Intensity-dependent Rabi model with a Kerr term: bounds on ⟨σz⟩

A doublet (σz = ±1, σ₊ = σ₋† = |↑⟩⟨↓|) couples to an untruncated oscillator a. In units of a's quantum,
H = a†a + 0.1σz + 0.05a†²a² + 0.6(a√(a†a) + √(a†a)a†)(σ₊ + σ₋).
Enclose ⟨σz⟩ in the lowest of the states that H connects to |0,↓⟩ (no quanta).

Bounds are rounded outwards (lower ones down, upper ones up), and pivots are rounded down. Widths come from the printed numbers.

a√(a†a)σ₊ annihilates |0,↓⟩, and √(a†a)a†σ₊ and √(a†a)a†σ₋ alternately generate |0,↓⟩, |1,↑⟩, |2,↓⟩, |3,↑⟩, |4,↓⟩, …. In this chain d(n) = ⟨n|H|n⟩ and β(n) = ⟨n−1|H|n⟩², counting sites from 0.
|2j,↓⟩: d(2j) = 2j − 0.1 + 0.05(2j)(2j−1) = 0.2j² + 1.9j − 0.1, β(2j) = 0.36(2j)².
|2j+1,↑⟩: d(2j+1) = (2j+1) + 0.1 + 0.05(2j+1)(2j) = 0.2j² + 2.1j + 1.1, β(2j+1) = 0.36(2j+1)².
Thus d = −0.1, 1.1, 2, 3.4, 4.5, 6.1, 7.4, 9.2, … and β = 0, 0.36, 1.44, 3.24, 5.76, 9, 12.96, 17.64, ….

The lowest state is a trial state for H + εσz, whose lowest level therefore obeys E(ε) ≤ E(0) + ε⟨σz⟩. So E(0) is needed from above, and E(±ε) from below. The state ψ = (100, −96, 93, −74, 56, −38, 24, −14, 8, −4, 2, −1) has Σψ² = 38778 and Σdψ² = −1000 + 10137.6 + 17298 + 18618.4 + 14112 + 8808.4 + 4262.4 + 1803.2 + 684.8 + 203.2 + 57.6 + 16.6 = 75002.2, and the links subtract 2(Σ|ψ(n−1)ψ(n)|√β(n)) ≥ 101313.6, so ⟨H⟩ ≤ (75002.2 − 101313.6)/38778 ≤ −0.6785. Its own value of σz, (−10000 + 9216 − 8649 + 5476 − 3136 + 1444 − 576 + 196 − 64 + 16 − 4 + 1)/38778 ≈ −0.157, is no bound.

For ε = 0.05, d(2j) = 0.2j² + 1.9j − 0.15 and d(2j+1) = 0.2j² + 2.1j + 1.15. For any weight q > 0, a link can lower the energy by at most qψ(n)² + (β/q)ψ(n−1)², by a completed square. So H ≥ diag R, with R(n) = d(n) − q(n) − β(n+1)/q(n+1) and q(0) = 0. The weights q(2j) = 0.8(2j) and q(2j+1) = 0.8(2j+1) give
R(2j) = 0.2j² + 1.9j − 0.15 − 0.8(2j) − 0.45(2j+1) = 0.2j² − 0.6j − 0.6,
R(2j+1) = 0.2j² + 2.1j + 1.15 − 0.8(2j+1) − 0.45(2j+2) = 0.2j² − 0.4j − 0.55.
Beyond site 11, R(n) ≥ R(12) = 3 ≥ x = −0.6876, so there the pivots of H − x, eliminated inwards by p(n) = d(n) − x − β(n+1)/p(n+1), are at least q(n). From q(12) = 9.6, rounding down:
p(11): 17.3376 − 51.84/9.6 → 11.9376
p(10): 15.0376 − 43.56/11.9376 → 11.3886
p(9): 13.4376 − 36/11.3886 → 10.2765
p(8): 11.3376 − 29.16/10.2765 → 8.5
p(7): 9.9376 − 23.04/8.5 → 7.227
p(6): 8.0376 − 17.64/7.227 → 5.5967
p(5): 6.8376 − 12.96/5.5967 → 4.5219
p(4): 5.1376 − 9/4.5219 → 3.1472
p(3): 4.1376 − 5.76/3.1472 → 2.3074
p(2): 2.6376 − 3.24/2.3074 → 1.2334
p(1): 1.8376 − 1.44/1.2334 → 0.67
p(0): 0.5376 − 0.36/0.67 → 0.0002
All are positive, so E(0.05) ≥ −0.6876.

For ε = −0.05, d(2j) = 0.2j² + 1.9j − 0.05 and d(2j+1) = 0.2j² + 2.1j + 1.05. The same q gives R(2j) = 0.2j² − 0.6j − 0.5 and R(2j+1) = 0.2j² − 0.4j − 0.65. Beyond site 11, R(n) ≥ R(12) = 3.1 ≥ x = −0.6721, and from q(12) = 9.6:
p(11): 17.2221 − 51.84/9.6 → 11.8221
p(10): 15.1221 − 43.56/11.8221 → 11.4374
p(9): 13.3221 − 36/11.4374 → 10.1745
p(8): 11.4221 − 29.16/10.1745 → 8.5561
p(7): 9.8221 − 23.04/8.5561 → 7.1292
p(6): 8.1221 − 17.64/7.1292 → 5.6477
p(5): 6.7221 − 12.96/5.6477 → 4.4273
p(4): 5.2221 − 9/4.4273 → 3.1892
p(3): 4.0221 − 5.76/3.1892 → 2.216
p(2): 2.7221 − 3.24/2.216 → 1.26
p(1): 1.7221 − 1.44/1.26 → 0.5792
p(0): 0.6221 − 0.36/0.5792 → 0.0005
So E(−0.05) ≥ −0.6721.

Hence ⟨σz⟩ ≥ (−0.6876 + 0.6785)/0.05 = −0.182 and ⟨σz⟩ ≤ (−0.6785 + 0.6721)/0.05 = −0.128. With more digits in the energies:
last site kept | ε | lower | upper | width/range of σz
5 | ±0.1 | −0.77 | 0.52 | 0.65
5 | ±0.01 | −6.2 | 5.9 | 6.1
5 | ±0.001 | −60 | 60 | 60
11 | ±0.1 | −0.198 | −0.115 | 0.042
11 | ±0.01 | −0.172 | −0.138 | 0.017
11 | ±0.001 | −0.29 | −0.02 | 0.14
18 | ±0.1 | −0.197 | −0.117 | 0.040
18 | ±0.01 | −0.1590 | −0.1510 | 0.0040
18 | ±0.001 | −0.15540 | −0.15460 | 4.0e-4

The curvature −E″(0) ≈ 0.79 adds about 0.79|ε| to the width at small ε, while errors in the energies are divided by |ε|. From the row with last site 18 and ε = ±0.001, −0.15540 ≤ ⟨σz⟩ ≤ −0.15460.